A sum of squares for the Hubbard model on the complete bipartite graph of 3 + 3 sites

The operator cᵢσ removes an electron of spin σ, with nᵢσ = c†ᵢσcᵢσ and nᵢ = nᵢ↑ + nᵢ↓. Summing over both spins, over all sites and over the bonds 1–4, 1–5, 1–6, 2–4, 2–5, 2–6, 3–4, 3–5, 3–6, H = −Σ t(c†ᵢσcⱼσ + h.c.) + Σ U nᵢ↑nᵢ↓. There are N particles. Enclose the lowest eigenvalue E₀ for
  t = 1 on 1–5, 2–4, 3–6 and 2 elsewhere; U = 2; N = 5

Bounds are rounded outwards (lower ones down, upper ones up). Percentages come from the rounded numbers as printed.

The aim is to write the energy as a constant plus squares A†A, whose means cannot be negative. H is unchanged by complex conjugation, ↑ ↔ ↓ and the site permutations (1 4 3 5 2 6) and (1 2)(4 5). Average the ground state over the group that these generate, and write ≃ between operators that then have equal means. Then H ≃ −48c†₁↑c₄↑ − 12c†₁↑c₅↑ + 12n₁↑n₁↓. Take
  A₁ = 2c₁↑ + c₂↑ − c₄↑ − 2c₆↑
    A₁†A₁ = 4n₁↑ + n₂↑ + n₄↑ + 4n₆↑ + (2c†₁↑c₂↑ − 2c†₁↑c₄↑ − 4c†₁↑c₆↑ − c†₂↑c₄↑ − 2c†₂↑c₆↑ + 2c†₄↑c₆↑ + h.c.) ≃ 10n₁↑ + 8c†₁↑c₂↑ − 16c†₁↑c₄↑ − 2c†₁↑c₅↑
  A₂ = c†₁↑ + c†₂↑ + c†₃↑ + c†₄↑ + c†₅↑ + c†₆↑
    A₂†A₂ = 6 − n₁↑ − n₂↑ − n₃↑ − n₄↑ − n₅↑ − n₆↑ − (c†₁↑c₂↑ + c†₁↑c₃↑ + c†₁↑c₄↑ + c†₁↑c₅↑ + c†₁↑c₆↑ + c†₂↑c₃↑ + c†₂↑c₄↑ + c†₂↑c₅↑ + c†₂↑c₆↑ + c†₃↑c₄↑ + c†₃↑c₅↑ + c†₃↑c₆↑ + c†₄↑c₅↑ + c†₄↑c₆↑ + c†₅↑c₆↑ + h.c.) ≃ 6 − 6n₁↑ − 12c†₁↑c₂↑ − 12c†₁↑c₄↑ − 6c†₁↑c₅↑
  (Σn − 5) ≃ −5 + 12n₁↑, whose mean is 0
Let W = 6A₁†A₁ + 4A₂†A₂ − 3(Σn − 5), and compare it with the energy term by term:
operator | coefficient in W | in 3H
c†₁↑c₄↑ | 6·(−16) + 4·(−12) = −144 | −144
c†₁↑c₅↑ | 6·(−2) + 4·(−6) = −36 | −36
n₁↑n₁↓ | 0 | 36
n₁↑ | 6·10 + 4·(−6) − 3·12 = 0 | 0
c†₁↑c₂↑ | 6·8 + 4·(−12) = 0 | 0
1 | 4·6 − 3·(−5) = 39 | 0
So 3H ≃ W − 39 + 36n₁↑n₁↓. As ⟨W⟩ ≥ 0 and products of n's have means in [0, 1] and the other terms in [−½, ½], E₀ ≥ −13.

For an upper bound, take the product (unnormalized; a ket lists its sites' occupations 0, ↑, ↓ or 2, and its own creation operators stand in the order of those sites, ↑ before ↓):
  3|200⟩ + 4|↑↓0⟩ + 5|↑0↓⟩ − 4|↓↑0⟩ − 5|↓0↑⟩ + 3|020⟩ + 5|0↑↓⟩ − 5|0↓↑⟩ + 6|002⟩ on sites 1, 3 and 4, with ⟨c†₁↑c₄↑⟩ = ⟨c†₁↓c₄↓⟩ = ⟨c†₃↑c₄↑⟩ = ⟨c†₃↓c₄↓⟩ = 65/186, ⟨n₁↑n₁↓⟩ = ⟨n₃↑n₃↓⟩ = 3/62, ⟨n₄↑n₄↓⟩ = 6/31
  3|2↑0⟩ − 3|20↑⟩ − 2|↑20⟩ − 3|↑↑↓⟩ − 3|↑↓↑⟩ + 2|↑02⟩ + 5|↓↑↑⟩ − 3|02↑⟩ + 3|0↑2⟩ on sites 2, 5 and 6, with ⟨c†₂↑c₅↑⟩ = ⟨c†₂↓c₅↓⟩ = ⟨c†₂↑c₆↑⟩ = ⟨c†₂↓c₆↓⟩ = 10/29, ⟨n₂↑n₂↓⟩ = 6/29, ⟨n₅↑n₅↓⟩ = ⟨n₆↑n₆↓⟩ = 13/87
The blocks are created one after another. Between two of them, hopping has mean 0, and densities are independent. This gives −16·(65/186) − 16·(10/29) = −29960/2697 from the hopping and 4·(3/62) + 2·(6/29) + 2·(6/31) + 4·(13/87) = 4294/2697 from the interaction. So ⟨H⟩ ≤ −9.5164.

Hence −13 ≤ E₀ ≤ −9.5164, a gap of 31% of the energy that the trial state gains by hopping (11.109). Numerically (uncertified) E₀ ≈ −11.2244, so the lower bound has 51% of the slack.